Quantum Max Cut on a graph with 9 vertices and 12 edges

On 9 qubits, hᵢⱼ = (1 − SWAPᵢⱼ)/2 projects on a singlet. Bound the top eigenvalue λ of Σ hᵢⱼ over the 12 edges 1–2, 1–8, 2–3, 2–5, 3–4, 4–5, 4–6, 5–6, 6–7, 7–8, 7–9, 8–9.

Bounds are rounded outwards (lower ones down, upper ones up). Percentages come from the printed bounds, and the share of λ that the matching achieves is rounded down.

Any state's score bounds λ from below. A maximum cut, {1,3,5,7,9} | {2,4,6,8}, misses 4–6, 7–9, and scores 10/2 as a product state. Singlets on the matching 2–5, 3–4, 6–7, 8–9 leave 1/4 on the other edges, and score 4 + 8/4 = 6.

From above, a star of d edges has Σh ≤ (d+1)/2, so the positive parts of 2⟨h⟩ − 1 form a fractional matching. Its dual, yᵢ + yⱼ ≥ 1 with y = 1/2 on every vertex, gives λ ≤ (12 + 4.5)/2 = 8.25.

Squares of Hermitian operators are nonnegative, and expand by h² = h and {hᵢⱼ, hᵢₖ} = (hᵢⱼ + hᵢₖ − hⱼₖ)/2.
  (4 − 2h₁₂ − 3h₁₈)² = 16 − 9h₁₂ − 12h₁₈ − 3h₂₈, weight 13
  (5 − 2(h₁₂ + h₂₃) − 3h₂₅)² = 25 − 11(h₁₂ + h₂₃) − 15h₂₅ − 2h₁₃ − 3(h₁₅ + h₃₅), weight 18
  (4 − 2h₂₃ − 3h₃₄)² = 16 − 9h₂₃ − 12h₃₄ − 3h₂₄, weight 13
  (6 − 4h₃₄ − 3h₄₅ − 2h₄₆)² = 36 − 22h₃₄ − 18h₄₅ − 13h₄₆ − 6h₃₅ − 4h₃₆ − 3h₅₆, weight 7
  (2 − (h₂₅ + h₄₅ + h₅₆))² = 4 − 2(h₂₅ + h₄₅ + h₅₆) − 0.5(h₂₄ + h₂₆ + h₄₆), weight 21
  (6 − 2h₄₆ − 3h₅₆ − 4h₆₇)² = 36 − 13h₄₆ − 18h₅₆ − 22h₆₇ − 3h₄₅ − 4h₄₇ − 6h₅₇, weight 7
  (4 − 3h₆₇ − h₇₈ − 2h₇₉)² = 16 − 10.5h₆₇ − 4.5h₇₈ − 8h₇₉ − 1.5h₆₈ − 3h₆₉ − h₈₉, weight 15
  (4 − 3h₁₈ − h₇₈ − 2h₈₉)² = 16 − 10.5h₁₈ − 4.5h₇₈ − 8h₈₉ − 1.5h₁₇ − 3h₁₉ − h₇₉, weight 15
  (3 − 2(h₄₅ + h₄₆ + h₅₆))² = 9 − 6(h₄₅ + h₄₆ + h₅₆), weight 21
  (3 − 2(h₇₈ + h₇₉ + h₈₉))² = 9 − 6(h₇₈ + h₇₉ + h₈₉), weight 30
The weighted sum is ≥ 0, with constant 13×16 + 18×25 + 13×16 + 7×36 + 21×4 + 7×36 + 15×16 + 15×16 + 21×9 + 30×9 = 2393. Dropping non-edges, each coefficient of −h should reach 315:
  1–2: 13×9 + 18×11 = 315
  1–8: 13×12 + 15×10.5 = 313.5, short by 1.5
  2–3: 18×11 + 13×9 = 315
  2–5: 18×15 + 21×2 = 312, short by 3
  3–4: 13×12 + 7×22 = 310, short by 5
  4–5: 7×18 + 21×2 + 7×3 + 21×6 = 315
  4–6: 2×7×13 + 21×0.5 + 21×6 = 318.5
  5–6: 7×3 + 21×2 + 7×18 + 21×6 = 315
  6–7: 7×22 + 15×10.5 = 311.5, short by 3.5
  7–8: 2×15×4.5 + 30×6 = 315
  7–9: 15×8 + 15×1 + 30×6 = 315
  8–9: 15×1 + 15×8 + 30×6 = 315
Since h ≤ 1, λ ≤ (2393 + 13)/315 < 7.6381.

Diagonalization certifies 7.05924 ≤ λ ≤ 7.05925. Measured from the lower end, the stars are 17% off and these squares 8.2%. At level k of a hierarchy, a semidefinite program finds the best sum of squares of degree-k polynomials in Paulis or swaps:
  Pauli level 1 (36 moments): λ ≤ 9.6440, 37% off
  swap level 1 (414 moments, 0.1 s): λ ≤ 7.2156, 2.2% off
  Pauli level 2 (414 moments, 0.3 s): λ ≤ 7.1008, 0.59% off
  swap level 1 plus products of two edges (1109 moments, 2 s): λ ≤ 7.05925, <0.001% off

Uncertified ⟨h⟩ at swap level 1 (in brackets, the top eigenstate): 0.60 (0.53) on 1–2, 0.79 (0.80) on 1–8, 0.61 (0.64) on 2–3, 0.71 (0.73) on 2–5, 0.82 (0.79) on 3–4, 0.57 (0.66) on 4–5, 0.35 (0.32) on 4–6, 0.48 (0.35) on 5–6, 0.84 (0.87) on 6–7, 0.37 (0.35) on 7–8, 0.51 (0.46) on 7–9, 0.57 (0.55) on 8–9. The relaxation puts 12.090 on the 36 pairs within {1…9}, where a total spin ≥ 1/2 allows (9 − 1)(9 + 3)/8 = 12. That constraint alone gives 7.2039, closing 7% of the gap.

Total spin 9/2 scores 0. For each lower total spin S, the top eigenvalue, and its bound from swap level 1 with ⟨hS²⟩ = S(S+1)⟨h⟩ imposed:
  S = 7/2, irrep [8,1], dimension 9 − 1 = 8: 2.5; bound 2.578
  S = 5/2, irrep [7,2], dimension 36 − 9 = 27: 4.694; bound 4.866
  S = 3/2, irrep [6,3], dimension 84 − 36 = 48: 6.181; bound 6.416
  S = 1/2, irrep [5,4], dimension 126 − 84 = 42: 7.059; bound 7.198
Only S = 1/2 has a bound reaching λ.

By the printed squares alone, the matching achieves 6/7.6381 ≥ 78.5% of λ.